An electron in a plane with charges 2 and −3 at a separation of 1: a short moment bootstrap, with its complete proof

An electron moves in the xz plane around two fixed point charges on the z axis: A, of charge 2, at z = −0.5, and B, of charge −3, at z = 0.5. Its distances are a from A and b from B. E is the ground-state energy. In atomic units, without the constant Coulomb energy between A and B,
  H = −∇²/2 + V, with V = 3/b − 2/a.
A large variational calculation gives E ≈ −4.97571 (computed), and the continuum starts at 0. The task is to bound E from below without a basis set, by a proof that can be checked by hand.

Use the elliptic coordinates λ = a + b and μ = a − b, and let p = λ² − μ², so that λ ≥ 1, −1 ≤ μ ≤ 1 and V = 2λ/p + 10μ/p. The lowest state is unique and has no nodes, so it is a function of λ and μ. With Δ = ∇²,
  |∇λ|² = 4(λ² − 1)/p, |∇μ|² = 4(1 − μ²)/p, ∇λ·∇μ = 0, Δλ = 4λ/p, Δμ = −4μ/p.

Let ψ be the lowest state, ⟨X⟩ the mean of X with weight |ψ|², and g = ∇ ln ψ. For any function f, ⟨f(H − E)⟩ = 0, which after integrating by parts reads
  ⟨f|g|²/2 + f(V − E) − Δf/4⟩ = 0.
For any vector field Y, integrating by parts gives
  ⟨Y·g + div Y/2⟩ = 0,
where div(h∇v) = ∇h·∇v + hΔv. Here Y and ∇f must stay bounded near the charges, have no jumps, and grow at most like a power, so that no boundary term is left. The bootstrap keeps a few of these identities, forgets that they come from a wave function, and allows any probability distribution of the configuration and of g that satisfies them. The bound is the lowest energy of any allowed distribution. An identity that this distribution already satisfies can't improve it alone. One that it violates may not either, if other distributions tie with it. To prove a bound, add the identities with multipliers, so that f and Y become sums. Completing the square in g gives
  ⟨f(V − E) − Δf/4 + div Y/2 − |Y|²/(2f)⟩ ≤ 0, provided that f ≥ 0.
So if the function in these brackets is nowhere negative with E₀ in place of E, then (E − E₀)⟨f⟩ ≥ 0, and E ≥ E₀. “Proved” means that this was verified rigorously for all configurations by Bernstein subdivision. Proved bounds are rounded outwards. Limits are for ε → 0⁺, and a vanishing probability can still add to a mean that is large there. The distributions are rounded, so they meet even the kept identities only to within about 3% of their terms.

Each round scans a list of 18 simple identities for single additions, taking each f with its matching Y. It also looks for groups, by adding all the identities up to some degree and, if they gain, dropping the least useful in turn. It sets aside additions that gain too little, are numerically doubtful, or would bring more than 6 new identities or 9 in all. Of the rest it keeps the one with the largest estimate of ln(old gap/new gap)/(n + 1), even if another has a better bound. Here n is the number of identities added, and the gap is to the computed E. Any other additions shown are picked afterwards, and only if their bounds are worse and don't nearly tie. The tests on the distributions also come afterwards, and play no part in the choice.

Start with (1) and (2):
  (1) f = 1: ⟨|g|²⟩/2 + 2⟨λ/p⟩ + 10⟨μ/p⟩ − E = 0.
  (2) Y = ∇λ: ⟨∇λ·g⟩ + 2⟨λ/p⟩ = 0.
With f = 1 and Y = 4∇λ, E ≥ −32 is proved.
The allowed distribution with the lowest energy is about this one (computed), which no wave function has:
  probability 1 at λ = 1/ε + 1, μ = 0 (far away, in the midplane), with g = −4∇λ
  probability 16ε at λ = 1, μ = ε − 1 (at A), with g = −4∇λ

Round 1. Some of the candidate identities, tested on this distribution with E = −32:
  (3) Y = μ∇λ: ⟨μ∇λ·g⟩ + 2⟨λμ/p⟩ = 0.
    Here the left side is 0 − 16.0 ≈ −16.0.
  (4) Y = ∇μ: ⟨∇μ·g⟩ − 2⟨μ/p⟩ = 0.
    Here the left side is 0 + 16.0 ≈ 16.0.
  (5) f = λ: ⟨λ|g|²⟩/2 − ⟨λ/p⟩ + 2⟨λ²/p⟩ + 10⟨λμ/p⟩ − E⟨λ⟩ = 0.
    Here the left side tends to +∞.
Adding identities to those kept so far would give (computed):
  (3): no gain (meaning under about 1% of what is left to gain)
  (4) and (5): E ≥ −5.2
Keep (4) and (5). Leaving one of them out would give, for example (computed):
  (4) alone: E ≥ −6.6
  (5) alone: E ≥ −27.4
With none left out, the optimum is near f = 1 + 0.0794λ and Y = 2.15∇λ + 2.25∇μ.
The search goes on, and adds identities in three more rounds. A short proof is then sought for each round in turn, from the last back, and this is the latest round that gives one. The best bound proved along the way, by Bernstein subdivision, is E ≥ −5.009, with f = 1 + 0.115λ − 0.225μ − 0.06μ² and Y = (2.3506 − 0.3μ − 0.046λμ − 0.2μ²)∇λ + 2.6287∇μ.

No short proof is found for E₀ = −5.28, so settle for E₀ = −5.3. Try larger and larger scales for the multipliers, rounding them to whole numbers one at a time and optimizing the rest again. The shortest proof found has f = 11 + λ and Y = 24∇λ + 25∇μ. Then
  Δf = 4λ/p
  div Y = 4(24λ − 25μ)/p
  |Y|² = 2304(λ² − 1)/p + 2500(1 − μ²)/p
  U = f(V − E₀) − Δf/4 + div Y/2 = (λ(69 + 10μ) + 60μ + 58.3p + 2λ² + 5.3λp)/p
No term of f is negative, so it remains to show that 2fU ≥ |Y|². Multiply by D = 5(λ² − μ²), which is positive:
  2DU = 690λ + 600μ + 603λ² + 100λμ − 583μ² + 53λ³ − 53λμ²
  D|Y|² = 980 + 11520λ² − 12500μ²
  N = D(2fU − |Y|²) = −980 + 7590λ + 6600μ − 4197λ² + 1700λμ + 6087μ² + 1186λ³ + 100λ²μ − 1166λμ² + 53λ⁴ − 53λ²μ²
N/(Df²) is lowest near λ = 1.4, μ = −1, so try simple squares, including some that are small there, along with factors that can't be negative in any configuration, and choose among them by linear programming:
  N = 210(3 − 2λ)²(λ − 1) + 2(45 + 9λ + λ²)(5 + 8μ − 2λμ)² + 22λ(5 + 6μ)²/3 + 2(3 + 2λμ)² + (1 − μ²)(60 + 4λ + 33λ⁴)/3 + (1 + μ)(947 + 21λ²)(λ − 1) + (1293 + 125λ + 8λμ²)(λ − 1)³/3 + (1 + μ)(347 + 302λ + 19λ²)(λ + μ) + λ⁴/3 + λ⁴μ²/3
In the final forms, every term is a product of squares and of factors that are nonnegative in the allowed ranges, so N ≥ 0 everywhere, and E ≥ −5.3.